Anticommuting sets for the XY model on two squares that share a corner

Each site has a spin ½ with Pauli matrices X, Y, Z, and a string is a product of these. Enclose the lowest eigenvalue E₀ of
  (a) H = 3X₁X₂ + 3X₁X₃ + X₂X₄ + X₃X₄ + X₄X₅ + X₄X₆ + 3X₅X₇ + 3X₆X₇ + 4Y₁Y₂ + 4Y₁Y₃ + 4Y₂Y₄ + 4Y₃Y₄ + 4Y₄Y₅ + 4Y₄Y₆ + 4Y₅Y₇ + 4Y₆Y₇
  (b) H = 2X₁X₂ + 2X₁X₃ + 2X₂X₄ + 2X₃X₄ + 2X₄X₅ + 2X₄X₆ + 3X₅X₇ + 3X₆X₇ + 2Y₁Y₂ + 2Y₁Y₃ + Y₂Y₄ + Y₃Y₄ + Y₄Y₅ + Y₄Y₆ + Y₅Y₇ + Y₆Y₇

Bounds are rounded outwards (lower ones down, upper ones up). Percentages come from the rounded numbers as printed.

(a) Giving each term its own lowest eigenvalue, E₀ ≥ −48. These terms anticommute:
  X₁X₂ with Y₁Y₃, Y₂Y₄
  X₁X₃ with Y₁Y₂, Y₃Y₄
  X₂X₄ with Y₁Y₂, Y₃Y₄, Y₄Y₅, Y₄Y₆
  X₃X₄ with Y₁Y₃, Y₂Y₄, Y₄Y₅, Y₄Y₆
  X₄X₅ with Y₂Y₄, Y₃Y₄, Y₄Y₆, Y₅Y₇
  X₄X₆ with Y₂Y₄, Y₃Y₄, Y₄Y₅, Y₆Y₇
  X₅X₇ with Y₄Y₅, Y₆Y₇
  X₆X₇ with Y₄Y₆, Y₅Y₇
A sum Σ aP of mutually anticommuting strings squares to Σ a², so it is at least −√(Σ a²). Splitting the terms into such groups,
  3X₁X₂ + 4Y₁Y₃ ≥ −√(9 + 16) = −5
  4Y₁Y₂ + 3X₁X₃ ≥ −√(16 + 9) = −5
  X₂X₄ + 4Y₃Y₄ ≥ −√(1 + 16) = −√17
  X₃X₄ + 4Y₂Y₄ ≥ −√(1 + 16) = −√17
  X₄X₅ + 4Y₅Y₇ ≥ −√(1 + 16) = −√17
  4Y₄Y₅ + X₄X₆ ≥ −√(16 + 1) = −√17
  4Y₄Y₆ + 3X₆X₇ ≥ −√(16 + 9) = −5
  3X₅X₇ + 4Y₆Y₇ ≥ −√(9 + 16) = −5
and E₀ ≥ −20 − 4√17 ≥ −36.4925.

Putting a = ⟨P⟩ gives Σ⟨P⟩² ≤ 1 on any such set. These inequalities can be added with weights, even where the sets overlap. The weighted sets
  2 × {X₁X₃, Y₁Y₂}
  2 × {X₁X₂, Y₁Y₃}
  1 × {X₁X₂, Y₂Y₄}
  1 × {X₃X₄, Y₂Y₄}
  1 × {X₁X₃, Y₃Y₄}
  1 × {X₄X₅, Y₃Y₄}
  1 × {X₄X₆, Y₄Y₅}
  1 × {X₂X₄, Y₄Y₆}
  1 × {X₅X₇, Y₄Y₅}
  1 × {X₆X₇, Y₄Y₆}
  2 × {X₆X₇, Y₅Y₇}
  2 × {X₅X₇, Y₆Y₇}
add up to 3⟨X₁X₂⟩² + 3⟨X₁X₃⟩² + ⟨X₂X₄⟩² + ⟨X₃X₄⟩² + ⟨X₄X₅⟩² + ⟨X₄X₆⟩² + 3⟨X₅X₇⟩² + 3⟨X₆X₇⟩² + 2⟨Y₁Y₂⟩² + 2⟨Y₁Y₃⟩² + 2⟨Y₂Y₄⟩² + 2⟨Y₃Y₄⟩² + 2⟨Y₄Y₅⟩² + 2⟨Y₄Y₆⟩² + 2⟨Y₅Y₇⟩² + 2⟨Y₆Y₇⟩² ≤ 16. By Cauchy–Schwarz, with each squared coupling divided by its coefficient in that sum,
  ⟨H⟩² ≤ 16·(9/3 + 9/3 + 1 + 1 + 1 + 1 + 9/3 + 9/3 + 16/2 + 16/2 + 16/2 + 16/2 + 16/2 + 16/2 + 16/2 + 16/2) = 1280,
so E₀ ≥ −16√5 ≥ −35.7771.

For an upper bound, take these blocks side by side (unnormalized, with Z = 1 on ↑):
  −2i|↑↑↑⟩ − 3|↑↑↓⟩ − 3|↑↓↑⟩ + 4i|↑↓↓⟩ + 4|↓↑↑⟩ − 3i|↓↑↓⟩ − 3i|↓↓↑⟩ − 2|↓↓↓⟩ on sites 1, 2 and 3, with ⟨X₂⟩ = ⟨X₃⟩ = 0, ⟨Y₂⟩ = ⟨Y₃⟩ = ⟨Y₁Y₂⟩ = ⟨Y₁Y₃⟩ = −18/19, ⟨X₁X₂⟩ = ⟨X₁X₃⟩ = −6/19
  |↑⟩ + i|↓⟩ on site 4, with ⟨X₄⟩ = 0, ⟨Y₄⟩ = 1
  −2i|↑↑↑⟩ + 4|↑↑↓⟩ − 3|↑↓↑⟩ − 3i|↑↓↓⟩ − 3|↓↑↑⟩ − 3i|↓↑↓⟩ + 4i|↓↓↑⟩ − 2|↓↓↓⟩ on sites 5, 6 and 7, with ⟨X₅⟩ = ⟨X₆⟩ = 0, ⟨Y₅⟩ = ⟨Y₆⟩ = ⟨Y₅Y₇⟩ = ⟨Y₆Y₇⟩ = −18/19, ⟨X₅X₇⟩ = ⟨X₆X₇⟩ = −6/19
A term's mean is the product of its parts' means in the blocks. This gives ⟨H⟩ = 3·(−6/19) + 3·(−6/19) + 3·(−6/19) + 3·(−6/19) + 4·(−18/19) + 4·(−18/19) + 4·(−18/19) + 4·(−18/19) + 4·(−18/19) + 4·(−18/19) + 4·(−18/19) + 4·(−18/19) = −648/19 ≤ −34.1052.

Hence −35.7771 ≤ E₀ ≤ −34.1052, a gap of 4.9% of the trial energy's depth below the spectrum's mean (at 0). Numerically (uncertified) E₀ ≈ −34.3588, so the lower bound has 85% of the slack.

(b) Term by term, E₀ ≥ −28. Grouping the terms,
  2X₁X₂ + 2Y₁Y₃ ≥ −√(4 + 4) = −2√2
  2Y₁Y₂ + 2X₁X₃ ≥ −√(4 + 4) = −2√2
  2X₂X₄ + Y₃Y₄ ≥ −√(4 + 1) = −√5
  2X₃X₄ + Y₂Y₄ ≥ −√(4 + 1) = −√5
  2X₄X₅ + Y₅Y₇ ≥ −√(4 + 1) = −√5
  Y₄Y₅ + 2X₄X₆ ≥ −√(1 + 4) = −√5
  Y₄Y₆ + 3X₆X₇ ≥ −√(1 + 9) = −√10
  3X₅X₇ + Y₆Y₇ ≥ −√(9 + 1) = −√10
and E₀ ≥ −4√2 − 4√5 − 2√10 ≥ −20.9257.

The weighted sets
  3 × {X₁X₃, Y₁Y₂}
  3 × {X₁X₂, Y₁Y₃}
  2 × {X₂X₄, Y₁Y₂}
  2 × {X₃X₄, Y₁Y₃}
  1 × {X₃X₄, Y₂Y₄}
  3 × {X₄X₅, Y₃Y₄}
  2 × {X₄X₆, Y₂Y₄}
  1 × {X₄X₆, Y₄Y₅}
  1 × {X₂X₄, Y₄Y₆}
  2 × {X₅X₇, Y₄Y₅}
  2 × {X₆X₇, Y₄Y₆}
  3 × {X₆X₇, Y₅Y₇}
  3 × {X₅X₇, Y₆Y₇}
add up to 3⟨X₁X₂⟩² + 3⟨X₁X₃⟩² + 3⟨X₂X₄⟩² + 3⟨X₃X₄⟩² + 3⟨X₄X₅⟩² + 3⟨X₄X₆⟩² + 5⟨X₅X₇⟩² + 5⟨X₆X₇⟩² + 5⟨Y₁Y₂⟩² + 5⟨Y₁Y₃⟩² + 3⟨Y₂Y₄⟩² + 3⟨Y₃Y₄⟩² + 3⟨Y₄Y₅⟩² + 3⟨Y₄Y₆⟩² + 3⟨Y₅Y₇⟩² + 3⟨Y₆Y₇⟩² ≤ 28. By Cauchy–Schwarz,
  ⟨H⟩² ≤ 28·(4/3 + 4/3 + 4/3 + 4/3 + 4/3 + 4/3 + 9/5 + 9/5 + 4/5 + 4/5 + 1/3 + 1/3 + 1/3 + 1/3 + 1/3 + 1/3) = 2128/5,
so E₀ ≥ −20.6301.

For an upper bound, take these blocks side by side:
  |↑↑↑⟩ − 3|↑↑↓⟩ − 3|↑↓↑⟩ + 4|↑↓↓⟩ + 4|↓↑↑⟩ − 3|↓↑↓⟩ − 3|↓↓↑⟩ + |↓↓↓⟩ on sites 1, 2 and 3, with ⟨X₂⟩ = ⟨X₃⟩ = ⟨X₁X₂⟩ = ⟨X₁X₃⟩ = −6/7, ⟨Y₂⟩ = ⟨Y₃⟩ = 0, ⟨Y₁Y₂⟩ = ⟨Y₁Y₃⟩ = −18/35
  |↑⟩ + |↓⟩ on site 4, with ⟨X₄⟩ = 1, ⟨Y₄⟩ = 0
  4|↑↑↑⟩ + 6|↑↑↓⟩ − 5|↑↓↑⟩ − 5|↑↓↓⟩ − 5|↓↑↑⟩ − 5|↓↑↓⟩ + 6|↓↓↑⟩ + 4|↓↓↓⟩ on sites 5, 6 and 7, with ⟨X₅⟩ = ⟨X₆⟩ = ⟨X₅X₇⟩ = ⟨X₆X₇⟩ = −50/51, ⟨Y₅⟩ = ⟨Y₆⟩ = 0, ⟨Y₅Y₇⟩ = ⟨Y₆Y₇⟩ = −10/51
This gives ⟨H⟩ = 2·(−6/7) + 2·(−6/7) + 2·(−6/7) + 2·(−6/7) + 2·(−50/51) + 2·(−50/51) + 3·(−50/51) + 3·(−50/51) + 2·(−18/35) + 2·(−18/35) − 10/51 − 10/51 ≤ −19.1103.

Hence −20.6301 ≤ E₀ ≤ −19.1103, a gap of 8.0% of the trial energy's depth below the spectrum's mean (at 0). Numerically E₀ ≈ −19.4845, so the lower bound has 75% of the slack.